Weighted cluster bounds for the extended Hubbard model on a two-dimensional net with four-rings, 12-rings and five sites per cell at n = 7/10

Spin-½ electrons move on an infinite two-dimensional lattice with sites A, B, C, D and E in each cell. Each cell's bonds, with the far end's cell offset in brackets, are of four types:
  α: A–B
  β: A–C, B–E
  γ: C–D, D–E(1,1)
  δ: A–B(1,0), B–A(1,0)
Coordination numbers are 4 for A and B, and 2 for C, D and E.

  H = Σ_bonds [−t T_ij + V n_i n_j] + Σ_sites U d_i,

with T_ij = Σ_σ (c†_iσ c_jσ + h.c.), n_i = n_i↑ + n_i↓ and d_i = n_i↑ n_i↓. Here t = 1, V = 2 and U = 2. There are n = 7/10 electrons per site, or 7/2 per cell, and e is the ground-state energy per site. How well do clusters of 2 to 8 sites bound e from below?

Bounds are rounded outwards (lower ones down, upper ones up), and levels are rounded down unless marked “about”. Unless stated otherwise, gaps and percentages come from the printed numbers.

Single bonds. Sharing each site's terms equally among its bonds writes H − μ Σ n_i, with μ = 0.8, as a sum of two-site operators h.
  α, 1 per cell (1 = A, 2 = B): h = −T_12 + 2 n_1 n_2 + 0.5(d_1 + d_2) − 0.2(n_1 + n_2). With N = 0 to 4 electrons the lowest levels are 0, −1.2, 0.85 − 0.25√73 ≥ −1.2861, 2.9 and 8.2.
  β, 2 per cell (1 = A, 2 = C): h = −T_12 + 2 n_1 n_2 + 0.5 d_1 + d_2 − 0.2 n_1 − 0.4 n_2. The levels are 0, −0.3 − 0.1√101 ≥ −1.3050, −1.3215, 3.85 − 0.05√409 ≥ 2.8388 and 8.3.
  γ, 2 per cell (1 = C, 2 = D): h = −T_12 + 2 n_1 n_2 + (d_1 + d_2) − 0.4(n_1 + n_2). The levels are 0, −1.4, 0.7 − 0.5√17 ≥ −1.3616, 2.8 and 8.4.
  δ, 2 per cell (1 = A, 2 = B): the same h as α.
A cell has ⟨Σ n_i⟩ = 3.5, so e ≥ [−1.2861 + 2 × (−1.3215) + 2 × (−1.4) + 2 × (−1.2861) + 0.8 × 3.5]/5 ≥ −1.3003.

Upper bounds come from trial states. Uncorrelated sites, filled at random so as to minimize just the on-site terms, have energy 1.372. A Hartree–Fock state (local spins up to 0.14, a net spin of 0.05 per site, densities that differ by up to 0.95 on equivalent sites) gives e ≤ −0.1713. Separate strips holding 25/28 of the bonds, in matrix-product states of bond dimension 50, give e ≤ −0.0661. A gap is the distance from a lower bound to −0.1713, relative to the energy 1.372 + 0.1713 = 1.5433 gained over the uncorrelated sites.

Anderson's clusters. Averaging a ground state over the lattice's symmetries keeps its energy and gives equivalent terms equal means. The equivalent sites are A ~ B and C ~ E. So if a cluster operator h has the same total coefficient, for each type of term, as one cell of H − μ Σ n_i, then 5e − 3.5μ = ⟨h⟩, which is at least the lowest level λ of h over all sectors of particle number and Sᶻ. Each bound has its own best μ, and a cluster's means refer to a mixture of the lowest states of h with the right density. Several clusters (I, II, …) may share h, and then their λ add. In equal sharing, each of them counts once for every symmetric copy that it has per cell. The table gives the lower bound on e when each total is shared equally, and when the shares are optimized. Sites are named by position, so B10 is site B of cell (1,0).
row | sites | shape | bonds | largest sector | equal weights | optimized | gap | seconds
(a) | A00 B00 C00; C00 D00 E11; A00 B00 A10 | path; path; path | 1α 1β; 2γ; 1α 1δ | 9 | −1.1429 | −1.0389 | 56% | 0.2
(b) | A00 C00 D00; A00 B00 A10 | path; path | 1β 1γ; 1α 1δ | 9 | −1.0823 | −1.0254 | 55% | 0.1
(c) | A00 B00 C00 A10; A00 B00 C00 D00 | path; path | 1α 1β 1δ; 1α 1β 1γ | 36 | −1.0187 | −0.8774 | 46% | 0.3
(d) | A00 B00 C00 D00; A00 C00 D00 B10 | path; path | 1α 1β 1γ; 1β 1γ 1δ | 36 | −0.8290 | −0.8090 | 41% | 0.3
(e) | A00 B00 C00 D00 A10 | path | 1α 1β 1γ 1δ | 100 | −0.8827 | −0.8459 | 44% | 0.2
(f) | A00 B00 C00 D00 B10 | tree | 1α 1β 1γ 1δ | 100 | −0.6827 | −0.6367 | 30% | 0.2
(g) | A00 B00 C00 D00 A10 B10 | 4-ring, two dangling sites | 2α 1β 1γ 2δ | 400 | −0.7442 | −0.6242 | 29% | 0.7
(h) | B00 A10 B10 C10 D10 B20 | tree | 1α 1β 1γ 2δ | 400 | −0.5772 | −0.5365 | 24% | 0.5
(i) | A00 B00 C00 D00 A10 B10 C10 | 4-ring, three dangling sites | 2α 2β 1γ 2δ | 1225 | −0.7239 | −0.6175 | 29% | 2
(j) | B00 A10 B10 C10 D10 B20 E21 | tree | 1α 1β 2γ 2δ | 1225 | −0.5561 | −0.4686 | 19% | 2
(k) | A00 B00 A10 B10 C10 D10 A20 B20 | two 4-rings, two dangling sites | 3α 1β 1γ 4δ | 4900 | −0.6832 | −0.5263 | 23% | 13
(l) | A00 C00 D00 A01 A11 B11 E11 A21 | tree | 1α 2β 2γ 2δ | 4900 | −0.5314 | −0.4467 | 18% | 12
With equal weights (e), (g), (i) and (k) each lose to some smaller cluster. Optimized, (j) with 7 sites beats every equal-weight row. At equal size, optimized (h) beats (g), (j) beats (i) and (l) beats (k) despite having fewer bonds.

Number the sites as listed, from 1. Row (a) has bonds α 12, β 13 in I, γ 12 23 in II and α 12, δ 23 in III. Its optimized weights, at μ = 1.45, round to
  h on I = −0.57 T_12 − 2 T_13 + 1.71 d_1 − 1.21 d_2 + 2.67 d_3 + 0.45 n_1 n_2 + 4 n_1 n_3 − 0.3 n_1 + 0.48 n_2 − 0.64 n_3.
  h on II = −2(T_12 + T_23)/2 + 1.33(d_1 + d_3)/2 + 2 d_2 + 4(n_1 n_2 + n_2 n_3)/2 − 2.26(n_1 + n_3)/2 − 1.45 n_2.
  h on III = −0.43 T_12 − 2 T_23 − 0.13 d_1 + 3.34 d_2 + 0.29 d_3 + 1.55 n_1 n_2 + 4 n_2 n_3 − 0.93 n_1 − 1.82 n_2 − 0.33 n_3.
With 0, 1, 2, … electrons the lowest levels are about 0.00, −2.527, −2.530, −2.523, −1.45, 7.86, 20.05 on I; 0.00, −2.71, −3.940, −3.84, −3.941, 2.99, 11.91 on II; 0.00, −3.26, −3.801, −3.798, −3.802, 6.16, 19.54 on III. The proved minima give e ≥ [−2.5303 − 3.9410 − 3.8022 + 1.45 × 3.5]/5 = −1.0397. A separate certificate, not shown, has less rounded coefficients, and its own minima over all particle numbers give −1.0389.

Row (g) has bonds α 12 56, β 13, γ 34, δ 16 25. Its optimized weights, at μ = 1.62, round to
  h = −0.8 T_12 − 0.2 T_56 − 2 T_13 − 2 T_34 − 2.07 T_16 + 0.07 T_25 + 3.52 d_1 + 0.35 d_2 + 0.32 d_5 − 0.19 d_6 + 4 d_3 + 2 d_4 + 1.6 n_1 n_2 + 0.4 n_5 n_6 + 4 n_1 n_3 + 4 n_3 n_4 + 3.57 n_1 n_6 + 0.43 n_2 n_5 − 2.03 n_1 − 0.78 n_2 − 0.33 n_5 − 0.1 n_6 − 3.24 n_3 − 1.62 n_4.
The levels are about 0.00, −5.68, −8.50, −8.789, −8.794, −8.64, −8.56, −7.24, −5.60, 1.26, 11.08, 28.64, 49.80. The proved minimum gives e ≥ [−8.7936 + 1.62 × 3.5]/5 ≥ −0.6248. A separate certificate with less rounded coefficients gives −0.6242.

Row (h) has bonds α 23, β 24, γ 45, δ 12 26. Its optimized weights, at μ = 1.67, round to
  h = −T_23 − 2 T_24 − 2 T_45 − 2(T_12 + T_26)/2 + 0.44(d_1 + d_6)/2 + 3.34 d_2 + 0.22 d_3 + 4 d_4 + 2 d_5 + 2 n_2 n_3 + 4 n_2 n_4 + 4 n_4 n_5 + 4(n_1 n_2 + n_2 n_6)/2 − 0.91(n_1 + n_6)/2 − 1.97 n_2 − 0.46 n_3 − 3.34 n_4 − 1.67 n_5.
The levels are about 0.00, −5.64, −8.30, −8.529, −8.526, −8.35, −8.39, −8.43, −8.516, −1.72, 8.17, 27.02, 49.30. The proved minimum gives e ≥ [−8.5292 + 1.67 × 3.5]/5 ≥ −0.5369. A separate certificate with less rounded coefficients gives −0.5365.

Row (j) has bonds α 23, β 24, γ 45 57, δ 12 26. In its certificate, at μ = 2.18, h is the sum over rows of the coefficient times the average of the operators.
operators | equal share | mean at equal shares (uncertified) | optimized coefficient, rounded
T_ij on γ bonds, total −2:
  T_45 | 1/2 | 0.75 | −1.56
  T_57 | 1/2 | 1.63 | −0.44
d_i on A and B, total 4:
  d_1, d_6 | 1/2 | 0.05 | 1.24
  d_2 | 1/4 | 0.14 | 2.14
  d_3 | 1/4 | 0.05 | 0.62
d_i on C and E, total 4:
  d_4 | 1/2 | 0.09 | 3.44
  d_7 | 1/2 | 0.28 | 0.56
n_i n_j on γ bonds, total 4:
  n_4 n_5 | 1/2 | 0.22 | 2.56
  n_5 n_7 | 1/2 | 0.38 | 1.44
n_i on A and B, total −4.36:
  n_1, n_6 | 1/2 | 0.56 | −1.61
  n_2 | 1/4 | 0.60 | −1.95
  n_3 | 1/4 | 0.56 | −0.8
n_i on C and E, total −4.36:
  n_4 | 1/2 | 0.59 | −3.27
  n_7 | 1/2 | 1.09 | −1.09
The terms that leave no choice add −T_23 − 2 T_24 − 2(T_12 + T_26)/2 + 2 d_5 + 2 n_2 n_3 + 4 n_2 n_4 + 4(n_1 n_2 + n_2 n_6)/2 − 2.18 n_5.
The levels are about 0.00, −5.44, −8.42, −9.44, −9.971, −9.84, −9.977, −9.981, −9.951, −9.984, −9.91, −3.64, 4.72, 23.30, 44.20. The proved minimum gives e ≥ [−9.9842 + 2.18 × 3.5]/5 ≥ −0.4709. A separate certificate with less rounded coefficients gives −0.4686. Equal weights let ⟨T_57⟩ exceed ⟨T_45⟩ by 0.88, and the optimum brings both to about 1.25.

Reweighting (j) gains 0.0875, or 23% of its gap at equal weights. By the unrounded bounds of separate runs, reweighting only T_ij gives 48% of that gain, only n_i gives 35%, only d_i gives 17% and only n_i n_j gives 14%. Reweighting all but T_ij gives 75%, all but n_i gives 56%, all but d_i gives 69% and all but n_i n_j gives 98%.

The gap 0.2973 of (j) splits among the terms of H by the difference of their uncertified means:
term | coefficient per site | mean in the bound | in the best trial state | part of the gap
T_ij on α bonds | −0.2 | 0.75814 | 0.42201 | 0.0672
T_ij on β bonds | −0.4 | 0.86221 | 0.84930 | 0.0052
T_ij on γ bonds | −0.4 | 1.24978 | 1.17204 | 0.0311
T_ij on δ bonds | −0.4 | 0.75814 | 0.39759 | 0.1442
d_i on A and B | 0.8 | 0.12225 | 0.13529 | 0.0104
d_i on C and E | 0.8 | 0.16919 | 0.18541 | 0.0130
d_i on D | 0.4 | 0.19158 | 0.11399 | −0.0310
n_i n_j on α bonds | 0.4 | 0.11225 | 0.10486 | −0.0030
n_i n_j on β bonds | 0.8 | 0.18783 | 0.21531 | 0.0220
n_i n_j on γ bonds | 0.8 | 0.29545 | 0.34794 | 0.0420
n_i n_j on δ bonds | 0.8 | 0.11225 | 0.10742 | −0.0039
These approximate parts add up to 0.2972.

Result: −0.4467 ≤ e ≤ −0.1713, a gap of 18%. The lower bound comes from row (l), by a separate certificate that is not shown.